Bottom of the lowest band, from local energies, in a face-centred cubic lattice with space group F4₁32

A particle in the infinite continuum has H = −∇² + V, where

V = −1.5 C₁ + 0.1 C₂
C₁ = cos x cos y cos z + sin x sin y sin z
C₂ = cos 4x cos 2y − cos 4x cos 2z + cyclic

Lengths are in units of a/2π and energies of (2πħ/a)²/2m, for a cube of side a. Reciprocal vectors G = (h, j, l) have integer entries that are all even or all odd, and |G|² = h² + j² + l². Bound the least energy E₀, which is measured from V's mean. “+ cyclic” adds the two images, under x → y → z → x, of all the terms before it in its sum.

Bounds are rounded outwards (lower ones down, upper ones up). Percentages come from the printed numbers.

Term by term V ≥ −(1.5×2 + 0.1×6) = −3.6, and subdividing the cell proves V ≥ v = −1.51. To improve on E₀ ≥ −1.51, write H = (∇ + ∇S)†·(∇ + ∇S) + ε, with S real and periodic. Here ε = V + ∇²S − |∇S|² is the local energy of exp(−S). The first term is nonnegative and annihilates exp(−S), so min ε ≤ E₀ ≤ max ε (Barta).

Build S from C₁ and C₂. Each symmetrized wave C below has −∇²C = tC, so its coefficient in ∇Cᵢ·∇Cⱼ is that in CᵢCⱼ times (tᵢ + tⱼ − t)/2.

wave | t | size at most
C₁ | 3 | 2
C₂ | 20 | 6
C₃ = cos(2x + 2y) + cos(2x − 2y) + cyclic | 8 | 6
C₄ = sin 2x sin 2y sin 2z | 12 | 1
C₅ = cos 4x + cos 4y + cos 4z | 16 | 3
C₆ = cos 4x cos 2y cos 2z + cyclic | 24 | 3
C₇ = cos(4x + 4y) + cos(4x − 4y) + cyclic | 32 | 6
C₈ = cos 5x cos 3y cos z − sin 5x sin y sin 3z + cyclic | 35 | 6
C₉ = sin 5x sin 3y sin z − cos 5x cos y cos 3z + cyclic | 35 | 6
C₁₀ = cos 6x cos 2y + cos 6x cos 2z + cyclic | 40 | 6
C₁₁ = cos 4x cos 4y cos 4z | 48 | 1
C₁₂ = cos 6x cos 4y cos 2z + cos 6x cos 2y cos 4z + cyclic | 56 | 6
C₁₃ = cos 8x + cos 8y + cos 8z | 64 | 3
C₁₄ = cos 8x cos 2y cos 2z + cyclic | 72 | 3
C₁₅ = cos(6x + 6y) + cos(6x − 6y) + cyclic | 72 | 6
C₁₆ = cos 8x cos 4y + cos 8x cos 4z + cyclic | 80 | 6

C₁² = 1/4 + (1/8) C₃ + (1/4) C₄, so |∇C₁|² = 3/4 − (1/8) C₃ − (3/4) C₄
C₁C₂ = (1/4) C₈ + (1/4) C₉, so ∇C₁·∇C₂ = −(3/2) C₈ − (3/2) C₉
C₂² = 3/2 − (3/4) C₃ + (1/2) C₅ + 2 C₆ − (1/2) C₇ − (1/2) C₁₀ − 3 C₁₁ + C₁₂ + (1/2) C₁₃ − C₁₄ − (1/4) C₁₅ + (1/4) C₁₆, so |∇C₂|² = 30 − 12 C₃ + 6 C₅ + 16 C₆ − 2 C₇ + 12 C₁₁ − 8 C₁₂ − 6 C₁₃ + 16 C₁₄ + 4 C₁₅ − 5 C₁₆

For S = s₁C₁ + s₂C₂, ε has mean −0.75 s₁² − 30 s₂², and its terms include C₁ times −1.5 − 3 s₁ and C₂ times 0.1 − 20 s₂.

The coefficients −0.5 and 0.005 would make ∇²S cancel V. Taking just that, S = −0.5 C₁ + 0.005 C₂ gives
ε = −0.18825 + 0.03155 C₃ + 0.1875 C₄ − 0.00015 C₅ − 0.0004 C₆ + 0.00005 C₇ − 0.0075 C₈ − 0.0075 C₉ − 0.0003 C₁₁ + 0.0002 C₁₂ + 0.00015 C₁₃ − 0.0004 C₁₄ − 0.0001 C₁₅ + 0.000125 C₁₆.
The waves add up to at most 0.4733 in size, so E₀ ≥ −0.662.

Tuned for the true minimum, S = −0.43 C₁ + 0.005 C₂ gives
ε = −0.139425 − 0.21 C₁ + 0.0234125 C₃ + 0.138675 C₄ − 0.00015 C₅ − 0.0004 C₆ + 0.00005 C₇ − 0.00645 C₈ − 0.00645 C₉ − 0.0003 C₁₁ + 0.0002 C₁₂ + 0.00015 C₁₃ − 0.0004 C₁₄ − 0.0001 C₁₅ + 0.000125 C₁₆.
Subdivision proves −0.314 ≤ ε ≤ 0.22 everywhere.

Since min ε is concave in S, it can be maximized numerically, and then proved by subdivision. The listed waves join S in order of their terms' sizes in the last ε above. The shortfall is measured from the upper end of −0.1809 ≤ E₀ ≤ −0.1808, which Ritz's method and a Schur complement give in 542 fully symmetric functions (the ground state is positive, so it has that symmetry).

waves in S | rounded coefficients of C₁, C₂ | E₀ ≥ | relative shortfall | time
C₁ and C₂ | −0.42, 0.005 | −0.314 | 74% | 0.2 s
+ C₃, C₄ | −0.48, 0.005 | −0.204 | 13% | 0.6 s
+ C₆, C₈, C₉ | −0.48, 0.005 | −0.196 | 8.4% | 0.7 s
+ C₅, C₁₂, C₁₄, C₁₅, C₁₆ | −0.48, 0.005 | −0.193 | 6.7% | 1.0 s
+ C₇, C₁₀, C₁₁, C₁₃ | −0.48, 0.005 | −0.191 | 5.6% | 1.2 s

Add one wave to C₁ and C₂ and optimize again, for six of the 14 others. C₃ with a rounded coefficient of −0.0049 gives E₀ ≥ −0.308 (removing 4.5% of the shortfall), C₄ with 0.0091 gives −0.232 (62%), C₆ with 0.0013 gives −0.308 (4.5%), C₈ with −0.0012 gives −0.286 (21%), C₉ with 0.0010 gives −0.289 (19%) and C₁₂ with −0.00029 gives −0.296 (14%).

Second-order perturbation theory gives −1.5²×(1/4)/3 − 0.1²×(3/2)/20 ≈ −0.1883, which is provably too low, by about 4.1% of |E₀|.